Positive operators on three qubits: is AB + BA ≥ 0?

X, Y, Z are Pauli matrices, and a string is a product of them. Show that A and B are nonnegative, and decide whether AB + BA ≥ 0, as it would be for numbers.
  (a) A = 5 + X₃ + 3X₂Z₃ + 2Z₂Z₃; B = 4 − 2X₁X₂ + X₁X₃ − Y₂Y₃
  (b) A = 4 + X₃ − 3X₂Z₃ − Z₂Z₃; B = 5 − 2X₁X₂ − 2X₁X₃ + 2Y₂Y₃
  (c) A = 6 + 3X₃ + 4X₂Z₃ − 3Z₂Z₃; B = 4 − X₁X₂ + 2X₁X₃ + 2Y₂Y₃
  (d) A = 4 + 3X₃ − 2X₂Z₃ − Z₂Z₃; B = 6 − 4X₁X₂ − X₁X₃ − 3Y₂Y₃

Bounds are rounded outwards (lower ones down, upper ones up).

(a) A sum Σ aP of mutually anticommuting strings squares to Σ a², so it is at least −√(Σ a²). Splitting the terms into such groups,
  X₃ + 3X₂Z₃ + 2Z₂Z₃ ≥ −√(1 + 9 + 4) = −√14
and A ≥ 5 − √14 ≥ 1.25. Likewise
  −2X₁X₂ − Y₂Y₃ ≥ −√(4 + 1) = −√5
  X₁X₃ ≥ −1
and B ≥ 3 − √5 ≥ 0.76. If A and B commuted, that would settle it. But AB − BA = −2iY₂Z₃ + 6iX₁X₂Y₃ − 8iX₁Y₂Z₃ + 4iX₁Z₂Y₃.

Anticommuting pairs drop out of the symmetric product: AB + BA = 40 − 4X₁X₂X₃ + 2X₁ + 8X₃ − 12X₁Z₃ − 6Z₂X₃ + 24X₂Z₃ + 4X₂X₃ + 16Z₂Z₃ − 20X₁X₂ + 10X₁X₃ − 10Y₂Y₃. The question is whether M = AB + BA = 40 + 2H is nonnegative, where H = −2X₁X₂X₃ + X₁ + 4X₃ − 6X₁Z₃ − 3Z₂X₃ + 12X₂Z₃ + 2X₂X₃ + 8Z₂Z₃ − 10X₁X₂ + 5X₁X₃ − 5Y₂Y₃.

Take these blocks side by side (unnormalized, with Z = 1 on ↑):
  |↑⟩ + |↓⟩ on site 1, with ⟨X₁⟩ = 1
  2|↑↑⟩ − 5|↑↓⟩ + 4|↓↑⟩ − 5|↓↓⟩ on sites 2 and 3, with ⟨X₂⟩ = 33/35, ⟨X₃⟩ = ⟨X₂X₃⟩ = −6/7, ⟨Z₃⟩ = −3/7, ⟨X₂Z₃⟩ = −17/35, ⟨Y₂Y₃⟩ = −2/7, ⟨Z₂X₃⟩ = 2/7, ⟨Z₂Z₃⟩ = −6/35
A term's mean is the product of its parts' means in the blocks. This gives ⟨H⟩ = −2·(−6/7) + 1 + 4·(−6/7) − 6·(−3/7) − 3·(2/7) + 12·(−17/35) + 2·(−6/7) + 8·(−6/35) − 10·(33/35) + 5·(−6/7) − 5·(−2/7) = −101/5 = −20.2. Then ⟨M⟩ = 40 + 2·(−20.2) = −0.4, so the inequality is false. M's least eigenvalue (uncertified) is about −0.459.

(b) Grouping the terms,
  X₃ − 3X₂Z₃ − Z₂Z₃ ≥ −√(1 + 9 + 1) = −√11
and A ≥ 4 − √11 ≥ 0.68. Likewise
  −2X₁X₃ + 2Y₂Y₃ ≥ −√(4 + 4) = −2√2
  −2X₁X₂ ≥ −2
and B ≥ 3 − 2√2 ≥ 0.17. But AB − BA = 4iY₂Z₃ + 12iX₁X₂Y₃ + 4iX₁Y₂Z₃ + 4iX₁Z₂Y₃.

Now AB + BA = 40 − 4X₁X₂X₃ − 4X₁ + 10X₃ + 12X₁Z₃ − 12Z₂X₃ − 30X₂Z₃ + 4X₂X₃ − 10Z₂Z₃ − 16X₁X₂ − 16X₁X₃ + 16Y₂Y₃. The question is whether M = AB + BA = 40 + 2H is nonnegative, where H = −2X₁X₂X₃ − 2X₁ + 5X₃ + 6X₁Z₃ − 6Z₂X₃ − 15X₂Z₃ + 2X₂X₃ − 5Z₂Z₃ − 8X₁X₂ − 8X₁X₃ + 8Y₂Y₃.

Take these blocks side by side:
  |↑⟩ + |↓⟩ on site 1, with ⟨X₁⟩ = 1
  3|↑↑⟩ + 2|↓↑⟩ + 2|↓↓⟩ on sites 2 and 3, with ⟨X₂⟩ = ⟨X₂X₃⟩ = ⟨X₂Z₃⟩ = 12/17, ⟨X₃⟩ = 8/17, ⟨Z₃⟩ = ⟨Z₂Z₃⟩ = 9/17, ⟨Y₂Y₃⟩ = −12/17, ⟨Z₂X₃⟩ = −8/17
This gives ⟨H⟩ = −2·(12/17) − 2 + 5·(8/17) + 6·(9/17) − 6·(−8/17) − 15·(12/17) + 2·(12/17) − 5·(9/17) − 8·(12/17) − 8·(8/17) + 8·(−12/17) = −373/17 ≤ −21.9411. Then ⟨M⟩ = 40 + 2·(−373/17) = −66/17 ≤ −3.8823, so the inequality is false. M's least eigenvalue is about −3.983.

(c) Grouping the terms,
  3X₃ + 4X₂Z₃ − 3Z₂Z₃ ≥ −√(9 + 16 + 9) = −√34
and A ≥ 6 − √34 ≥ 0.16. Likewise
  2X₁X₃ + 2Y₂Y₃ ≥ −√(4 + 4) = −2√2
  −X₁X₂ ≥ −1
and B ≥ 3 − 2√2 ≥ 0.17. But AB − BA = 12iY₂Z₃ + 16iX₁X₂Y₃ + 6iX₁Y₂Z₃ − 12iX₁Z₂Y₃.

Now AB + BA = 48 − 6X₁X₂X₃ + 12X₁ + 24X₃ − 8X₁Z₃ + 16Z₂X₃ + 32X₂Z₃ + 12X₂X₃ − 24Z₂Z₃ − 12X₁X₂ + 24X₁X₃ + 24Y₂Y₃. The question is whether M = AB + BA = 48 + 2H is nonnegative, where H = −3X₁X₂X₃ + 6X₁ + 12X₃ − 4X₁Z₃ + 8Z₂X₃ + 16X₂Z₃ + 6X₂X₃ − 12Z₂Z₃ − 6X₁X₂ + 12X₁X₃ + 12Y₂Y₃.

Take the state:
  5|↑↑↑⟩ − 4|↑↑↓⟩ + |↑↓↑⟩ − 2|↑↓↓⟩ + 5|↓↑↑⟩ − 4|↓↑↓⟩ + |↓↓↑⟩ − 2|↓↓↓⟩ on sites 1, 2 and 3, with ⟨X₁⟩ = 1, ⟨X₃⟩ = ⟨X₁X₃⟩ = −22/23, ⟨X₁X₂⟩ = 13/23, ⟨X₁Z₃⟩ = 3/23, ⟨X₂X₃⟩ = ⟨X₁X₂X₃⟩ = −14/23, ⟨X₂Z₃⟩ = −3/23, ⟨Y₂Y₃⟩ = ⟨Z₂Z₃⟩ = 6/23, ⟨Z₂X₃⟩ = −18/23
This gives ⟨H⟩ = −3·(−14/23) + 6 + 12·(−22/23) − 4·(3/23) + 8·(−18/23) + 16·(−3/23) + 6·(−14/23) − 12·(6/23) − 6·(13/23) + 12·(−22/23) + 12·(6/23) = −714/23 ≤ −31.0434. Then ⟨M⟩ = 48 + 2·(−714/23) = −324/23 ≤ −14.0869, so the inequality is false. M's least eigenvalue is about −14.172.

(d) Grouping the terms,
  3X₃ − 2X₂Z₃ − Z₂Z₃ ≥ −√(9 + 4 + 1) = −√14
and A ≥ 4 − √14 ≥ 0.25. Likewise
  −4X₁X₂ − 3Y₂Y₃ ≥ −√(16 + 9) = −5
  −X₁X₃ ≥ −1
and B ≥ 0. But AB − BA = −18iY₂Z₃ + 4iX₁X₂Y₃ + 8iX₁Y₂Z₃ + 2iX₁Z₂Y₃.

Now AB + BA = 48 − 24X₁X₂X₃ − 6X₁ + 36X₃ + 16X₁Z₃ + 12Z₂X₃ − 24X₂Z₃ − 6X₂X₃ − 12Z₂Z₃ − 32X₁X₂ − 8X₁X₃ − 24Y₂Y₃. The question is whether M = AB + BA = 48 + 2H is nonnegative, where H = −12X₁X₂X₃ − 3X₁ + 18X₃ + 8X₁Z₃ + 6Z₂X₃ − 12X₂Z₃ − 3X₂X₃ − 6Z₂Z₃ − 16X₁X₂ − 4X₁X₃ − 12Y₂Y₃.

Take these blocks side by side:
  |↑⟩ − |↓⟩ on site 1, with ⟨X₁⟩ = −1
  5|↑↑⟩ − 3|↑↓⟩ − |↓↑⟩ on sites 2 and 3, with ⟨X₂⟩ = ⟨X₂Z₃⟩ = −2/7, ⟨X₃⟩ = ⟨Z₂X₃⟩ = −6/7, ⟨Z₃⟩ = 17/35, ⟨X₂X₃⟩ = ⟨Y₂Y₃⟩ = 6/35, ⟨Z₂Z₃⟩ = 3/7
This gives ⟨H⟩ = −12·(−1)·(6/35) − 3·(−1) + 18·(−6/7) + 8·(−1)·(17/35) + 6·(−6/7) − 12·(−2/7) − 3·(6/35) − 6·(3/7) − 16·(−1)·(−2/7) − 4·(−1)·(−6/7) − 12·(6/35) = −1019/35 ≤ −29.1142. Then ⟨M⟩ = 48 + 2·(−1019/35) = −358/35 ≤ −10.2285, so the inequality is false. M's least eigenvalue is about −10.322.